Consistent marginals for the spin-(½, 1, 1) Heisenberg diamond chain

Each cell n ∈ ℤ has spins aₙ, bₙ and cₙ of lengths ½, 1 and 1 (ħ = 1), and

H = Σₙ [aₙ·bₙ + aₙ·cₙ + bₙ·aₙ₊₁ + cₙ·aₙ₊₁ + 0.5 bₙ·cₙ].

Bound the ground-state energy per cell, e, by requiring a cluster's density matrix to look translation invariant.

Gaps and percentages come from the printed, rounded numbers, unless stated otherwise. A tiny safety margin can put a bound just below a level that is a round number.

On the consecutive sites b₁, c₁, a₂, b₂, c₂, a₃, b₃ (written b₁…b₃), sharing each term equally among its copies gives

K = (1/2) (a₂·b₂ + a₃·b₃ + b₁·a₂ + b₂·a₃ + c₁·a₂ + c₂·a₃) + a₂·c₂ + (1/4) (b₁·c₁ + b₂·c₂),

whose translates add up to H. The lowest sectors of K begin at −2.350 for total spin 1 (51 multiplets), −2.4194 for 2 (55) and −2.370 for 3 (39). So e ≥ −2.420 (bounds are verified and rounded outwards). Averaged over translations, the true state has the same reduced density matrix (marginal) on b₁…b₂ and b₂…b₃, and minimizing ⟨K⟩ under that condition raises the bound to −2.000. To see what matters, each row below requires one more operator to have the same mean on all its copies in the cluster. Each was picked for its gain and simplicity, from up to 13 tried at that step.

operator | copies' means in the previous optimal density matrix | e ≥ | part of the full gain so far | lost if only this row is dropped (from unrounded values)
bₙ·cₙ | −2.00, 0.91 | −2.281 | 33% | under 0.1%
aₙ·bₙ | 0.003, −0.79 | −2.108 | 74% | 65%
bₙ·aₙ₊₁ | −0.26, −0.53 | −2.094 | 78% | 24%
cₙ·aₙ₊₁ | −0.20, −0.54 | −2.000 | 100% | 22%

The multipliers of these conditions add terms that cancel between translates. Rounded, they give the certificate

K′ = a₂·b₂ + a₂·c₂ + b₁·a₂ + c₁·a₂ + 0.25 b₁·c₁ + 0.25 b₂·c₂.

The cluster also holds a₃ and b₃, which this operator leaves free but the sectors count. The lowest sectors of K′ begin at −2.00000 for total spin 0, −2.00000 for 1, −2.00000 for 2, −2.00000 for 3, −2.00000 for 4 and −2.00000 for 5. So e ≥ −2.00001. The last row's −2.000 uses the multipliers before rounding, in a separate certificate.

Matrix-product states of bond dimension χ give e ≤ −1.882 (χ = 2) and −1.9742 (χ = 4 to 32). The best product state found has −1.5000, so the correlation energy is about 0.4742. The table's three lower bounds impose no condition, equal means for the terms of H, and equal marginals. The gap from the third to −1.9742 is given relative to the correlation energy.

best cluster tried of each length | states | no condition | terms of H | marginals | gap | time
a₁…a₂ | 36 | −2.5 | −2.5 | −2.5 | 111% | 0.1 s
b₁…c₂ | 162 | −2 | −2 | −2 | 5.4% | 0.1 s
a₁…c₂ | 324 | −2.5 | −2 | −2 | 5.4% | 0.2 s
b₁…b₃ | 972 | −2.420 | −2.000 | −2.000 | 5.4% | 0.4 s
b₁…c₃ | 2916 | −2.153 | −1.987 | −1.987 | 2.7% | 1 s
a₁…c₃ | 5832 | −2.269 | −1.987 | −1.9770 | 0.59% | 6 s

Hence −1.9770 ≤ e ≤ −1.9742. The lower bound comes from the marginals on a₁…c₃, by a separate certificate that is not printed. On a₁…c₃, operators outside H close 78% of the gap left at −1.987.

uncertified mean | optimum on 7 spins | on 9 | trial state
aₙ·bₙ | −0.607 | −0.619 | −0.619
aₙ·cₙ | −0.614 | −0.619 | −0.619
bₙ·aₙ₊₁ | −0.605 | −0.619 | −0.619
cₙ·aₙ₊₁ | −0.605 | −0.619 | −0.619
bₙ·cₙ | 0.865 | 1.000 | 1.000

With coefficient g on O = bₙ·cₙ, equal marginals within b₁…c₃ and freshly optimized trial states with χ ≤ 16 give:

g | e ≥ | e ≤ | product state | gap | ⟨O⟩ at the optimum | in the trial state
0.25 | −2.237 | −2.224 | −1.750 | 2.7% | 1.000 | 1.000
0.5 | −1.987 | −1.9742 | −1.5000 | 2.7% | 1.000 | 1.000
0.75 | −2.226 | −2.204 | −1.417 | 2.8% | −1.000 | −1.000
1 | −2.500001 | −2.499999 | −1.500000 | 0.00020% | −1.500 | −1.500
1.5 | −3.250001 | −3.249999 | −1.833333 | 0.00014% | −1.500 | −1.500